How low can the lattice energy of rigid-ion Ba₂ThO₄ be, over all crystal structures?

Ions are modelled as classical hard spheres with central point charges: Ba²⁺ of radius 1.4 Å, Th⁴⁺ of radius 1.05 Å and O²⁻ of radius 1.4 Å. Two ions that don't overlap have the energy Z_i Z_j/r, with r in Å, so the unit is e²/(4πε₀ Å), about 14.4 eV. The radii only define a model, which needn't reproduce a real compound. Bound E₀, the infimum of the Ewald energy per formula unit over all periodic arrangements with the composition Ba₂ThO₄, at any density and with any cell.

Bounds are rounded outwards (lower ones down, upper ones up), and the separate crystals' energies up. Gaps come from the printed bounds, as does the final percentage saved, which is rounded up.

Onsager spreads each charge over its ion's surface. By Newton's theorem no pair energy changes, and the total with the self-energies Z²/(2R) is a nonnegative field energy. So E₀ ≥ −(8/1.4 + 16/1.05 + 16/1.4)/2 ≈ −(5.7143 + 15.2381 + 11.4286)/2 ≥ −16.20. Shells of like sign may overlap, since that only lowers their repulsion. So the cations' shells can grow by δ if the anions' shrink by δ. The best δ solves 8/(1.4 + δ)² + 16/(1.05 + δ)² = 16/(1.4 − δ)², and δ = 0.26 gives E₀ ≥ −(8/1.66 + 16/1.31 + 16/1.14)/2 ≈ −(4.8193 + 12.2137 + 14.0351)/2 ≥ −15.54.

The contact distances are Ba–Ba 2.8, Ba–Th 2.45, Ba–O 2.8, Th–Th 2.1, Th–O 2.45, O–O 2.8, and the radius ratios are 1.00 and 0.75. Each structure type (or its antitype) below has its free parameters tuned within a range and is shrunk until ions touch. Only the nearest shells are listed.
type | O around Ba | O around Th | touching, to 0.5% | volume (Å³) | E, at most
K₂NiF₄ (c/a = 2.96) | 1 at 2.80, 4 at 3.16 | 6 at 2.45, 16 at 5.48 | Ba–O, Th–O | 174 | −12.394
spinel | 6 at 2.80, 8 at 4.85–4.88 | 4 at 2.45, 12 at 4.67 | Ba–O, Th–O | 178 | −12.249
The first is I4/mmm with a = 4.900 and c/a = 2.962, Ba at (0, 0, 0.362), Th at (0, 0, 0), O at (0, 1/2, 0) and (0, 0, 0.169). Separate crystals, 2 BaO (CsCl type, −2.518 each) + ThO₂ (fluorite type, −8.226), give −13.262, which is lower.
The K₂NiF₄ type lies 3.146 above the better smearing bound. No shells overlap in it, so all of that is field energy.

More generally, replace each pair energy by a smooth h_ij(r) that is no larger beyond contact. If the matrix of Fourier transforms ĥ_ij(k) is positive semidefinite, the sum of h over all pairs and self-pairs is a sum of squares over k, so E₀ ≥ −[2h_BaBa(0) + h_ThTh(0) + 4h_OO(0)]/2. A semidefinite program takes h_ij as a Gaussian-smoothed pair energy plus a polynomial in r² times a Gaussian, and interval arithmetic verifies it. Its dual is the relaxed optimum, a set of neighbour shells (uncertified, and counted only above 0.02 neighbours) that no crystal need have. Gaps are relative to the best lattice energy found.
method | O touching Ba | O touching Th | h_BaBa(0), h_ThTh(0), h_OO(0) | lower bound | gap | seconds (per Gaussian width)
ionic radii | – | – | 2.8571, 15.2381, 2.8571 | −16.20 | 22% | –
shifted radii | – | – | 2.410, 12.214, 3.509 | −15.54 | 17% | –
degree 3 | 6.15 | 14.3 | 2.3363, 11.3630, 3.0786 | −14.175 | 6.9% | 0.3
degree 7 | 5.55 | 13 | 2.1976, 11.0498, 3.0913 | −13.906 | 4.9% | 0.5
degree 15 | 5.34 | 12.8 | 2.1845, 11.0223, 3.0913 | −13.879 | 4.7% | 1.2
degree 23 | 5.34 | 12.8 | 2.1842, 11.0214, 3.0911 | −13.878 | 4.6% | 2.6
So −13.878 ≤ E₀ ≤ −13.262.

nearest shells | relaxed optimum | K₂NiF₄ type
Ba around Ba | 2.52 at 5.66, 9.95 at 6.96 | 1 at 4.01, 4 at 4.75
Th around Ba | 4.44 at 3.78, 2.65 at 5.25 | 4 at 4.00, 1 at 5.25
O around Ba | 5.34 at 2.80, 14.8 at 5.14 | 1 at 2.80, 4 at 3.16
Th around Th | 7.7 at 3.36, 7.67 at 4.84 | 4 at 4.90, 4 at 6.93
O around Th | 12.8 at 2.45, 36.4 at 4.73 | 6 at 2.45, 16 at 5.48
O around O | 9.53 at 3.01, 16.4 at 4.57 | 6 at 3.46–3.47, 2 at 4.19
Without the hard cores between like charges, the gap grows by less than a hundredth of itself.

So forming Ba₂ThO₄ from the separate crystals above can save at most 4.7% of their lattice energy.